Cutting a C₂₄H₁₈ hydrocarbon with four hexagons into fragments: lower bounds in the extended Hubbard model

The molecule is C₂₄H₁₈, with the SMILES C=Cc1ccc2c(C=Cc3ccccc3)cc3ccccc3c2c1. Its 24 carbons, numbered in that order, have one π orbital each, and the 27 bonds are 1–2–…–15, 16–17–…–24, 3–24, 6–23, 7–16, 10–15 and 17–22. The Hamiltonian is H = −t Σ hᵢⱼ + U Σ nᵢ↑nᵢ↓ + V Σ (nᵢ − 1)(nⱼ − 1), where hᵢⱼ = Σσ (c†ᵢσ cⱼσ + h.c.) hops along a bond. Here t = 1, U = 3 and V = 0.5 on the bonds, so energies are in units of t.

We bound E₀, the lowest energy of this finite lattice model with 24 π electrons, using interacting pieces of at most six atoms.

Bounds are rounded outwards (lower ones down, upper ones up). Gaps and percentages come from the printed numbers.

From above, the best determinant found, which breaks spin symmetry with |n↑ − n↓| up to 0.66, gives −17.732 and a matrix-product state of bond dimension 300 gives E₀ ≤ −20.036, with a hopping energy of −30.0. For a lower bound, put xᵢ = nᵢ − 1 and qᵢ = xᵢ²/2. Since Σxᵢ = 0, the on-site terms equal 3Σqᵢ. If H is cut into pieces, E₀ is at least the sum of their lowest eigenvalues, each taken over all electron numbers N and spins S (Anderson's bound).

Start with the bonds. Each term is shared equally among those of the 27 pieces that contain it. Like pieces share a row.

piece | how many | N, S | energy ≥
−h₁₂ + 3q₁ + (3/2)q₂ + (1/2)x₁x₂ | 1 | 2, 0 | −1.3081
−h₂₃ + (3/2)q₂ + q₃ + (1/2)x₂x₃ | 13 | 2, 0 | −1.6599
−h₄₅ + (3/2)(q₄ + q₅) + (1/2)x₄x₅ | 9 | 2, 0 | −1.5616
−h₆₇ + q₆ + q₇ + (1/2)x₆x₇ | 4 | 2, 0 | −1.7656

So E₀ ≥ −1.3081 − 13×1.6599 − 9×1.5616 − 4×1.7656 = −44.0036. The pieces' ground states disagree: ⟨q₂⟩ is 0.150 in {1, 2} but 0.204 in {2, 3} (the symmetry-averaged trial state has 0.143). Moving a little of a term to the piece where it contributes the higher energy raises the sum.

The next table tunes the shares, then adds a free-electron piece that spans the whole graph (its minimum is −Σ|one-electron levels|), and then lets overlapping pieces trade terms Sᵢ·Sⱼ, xᵢxⱼ and longer hops that cancel in the sum. A piece that lies inside a larger one is dropped. A linking piece is a bond that those rings miss, with its neighbours if that makes at most six.

pieces | how many | atoms in each | equal | tuned | free piece | trades | gap/hopping energy | seconds
bonds | 27 | 2 | −44.01 | −43.91 | −29.65 | −29.65 | 32% | 4.3
stars (an atom and its neighbours) | 23 | 3–4 | −26.28 | −23.36 | −23.34 | −23.22 | 11% | 5.6
connected triples | 37 | 3 | −28.93 | −26.39 | −24.78 | −24.70 | 16% | 12
hexagons with linking pieces | 8 | 4–6 | −24.76 | −23.38 | −22.65 | −22.28 | 7.5% | 19
connected sets of four | 58 | 4 | −28.83 | −22.99 | −22.97 | −22.03 | 6.6% | 66
bonds with all their neighbours | 26 | 4–6 | −26.19 | −22.62 | −22.62 | −21.38 | 4.5% | 79

For the bonds with all their neighbours, the three steps remove 58%, 0% and 20% of the equal shares' gap. The connected sets of four end above the hexagons with linking pieces, although the latter have up to six atoms.

Here is a whole certificate on the hexagons with linking pieces, with the shares from the column “free piece” rounded. One piece is left with no terms. A piece's slack is its mean in the trial state less its bound.

piece | copies | N, S | energy ≥ | slack
−(h₁₂ + h₂₃) − 0.3(h₃₄ + h₃,₂₄) + 3(q₁ + q₂) + 2.9q₃ + 0.4q₂₄ + 0.5(x₁x₂ + x₂x₃ + x₃x₄) + 0.6x₃x₂₄ | 1 | 5, 1/2 | −2.028 | 0.138
−0.6(h₃₄ + h₃,₂₄) − 0.9h₄₅ − 0.7h₅₆ − 0.4h₆,₂₃ − 0.5h₂₃,₂₄ + 0.1q₃ + 3(q₄ + q₅) + 2.2q₆ + 2.4q₂₃ + 2.6q₂₄ − 0.1x₃x₂₄ + 0.5(x₄x₅ + x₅x₆ + x₂₃x₂₄) + 0.4x₆x₂₃ | 1 | 6, 0 | −2.705 | 0.442
−0.6h₆₇ − 0.8h₇₈ − 0.5(h₇,₁₆ + h₈₉) + 0.7q₆ + 3.1q₇ + 2.4q₈ + 0.2(q₉ + q₁₆) + 0.6x₆x₇ + 0.5x₇x₈ + 0.4x₇x₁₆ | 1 | 5, 1/2 | −1.908 | 0.334
−0.3(h₇,₁₆ + h₁₇,₂₂) − 0.5h₁₆,₁₇ − 0.1h₂₂,₂₃ + 0.1q₆ − 0.1q₇ + 2.8q₁₆ + 1.6q₁₇ + 1.3q₂₂ + 0.6q₂₃ − 0.1x₆x₇ + 0.1(x₆x₂₃ + x₇x₁₆ + x₁₇x₂₂) + 0.5(x₁₆x₁₇ + x₂₂x₂₃) | 1 | 4, 0 or 8, 0 | −0.784 | 0.479
−0.4h₈₉ − 0.9h₉,₁₀ − 0.6(h₁₀,₁₁ + h₁₀,₁₅) + 0.6q₈ + 2.8q₉ + 3.3q₁₀ + 0.2(q₁₁ + q₁₅) + 0.5(x₈x₉ + x₉x₁₀) + 0.4(x₁₀x₁₁ + x₁₀x₁₅) | 1 | 5, 1/2 | −1.949 | 0.256
−0.4(h₁₀,₁₁ + h₁₀,₁₅) − (h₁₁,₁₂ + h₁₂,₁₃ + h₁₃,₁₄ + h₁₄,₁₅) − 0.3q₁₀ + 2.8(q₁₁ + q₁₅) + 3(q₁₂ + q₁₃ + q₁₄) + 0.1(x₁₀x₁₁ + x₁₀x₁₅) + 0.5(x₁₁x₁₂ + x₁₂x₁₃ + x₁₃x₁₄ + x₁₄x₁₅) | 1 | 6, 0 | −3.913 | 0.115
−0.6h₁₇,₁₈ − 0.1h₁₇,₂₂ − (h₁₈,₁₉ + h₁₉,₂₀) − 0.9h₂₀,₂₁ − 0.5h₂₁,₂₂ + 1.4q₁₇ + 3(q₁₈ + q₁₉ + q₂₀ + q₂₁) + 1.7q₂₂ + 0.5(x₁₇x₁₈ + x₁₈x₁₉ + x₁₉x₂₀ + x₂₀x₂₁ + x₂₁x₂₂) + 0.4x₁₇x₂₂ | 1 | 6, 0 | −3.058 | 0.304
−0.1(h₃₄ + h₃,₂₄ + h₄₅ + h₈₉ + h₉,₁₀ + h₂₀,₂₁) − 0.3h₅₆ − 0.4(h₆₇ + h₁₇,₁₈) − 0.6(h₆,₂₃ + h₁₇,₂₂) − 0.2(h₇₈ + h₇,₁₆) − 0.5(h₁₆,₁₇ + h₂₁,₂₂ + h₂₃,₂₄) − 0.9h₂₂,₂₃ | 1 | free | −6.461 | 0.703

So E₀ ≥ −2.028 − 2.705 − 1.908 − 0.784 − 1.949 − 3.913 − 3.058 − 6.461 = −22.806. The slacks add up to 2.771, which is this certificate's gap up to rounding, and 25% of that lies in the free piece. The best entry in the table of all the cuts gives −21.38 ≤ E₀ ≤ −20.036.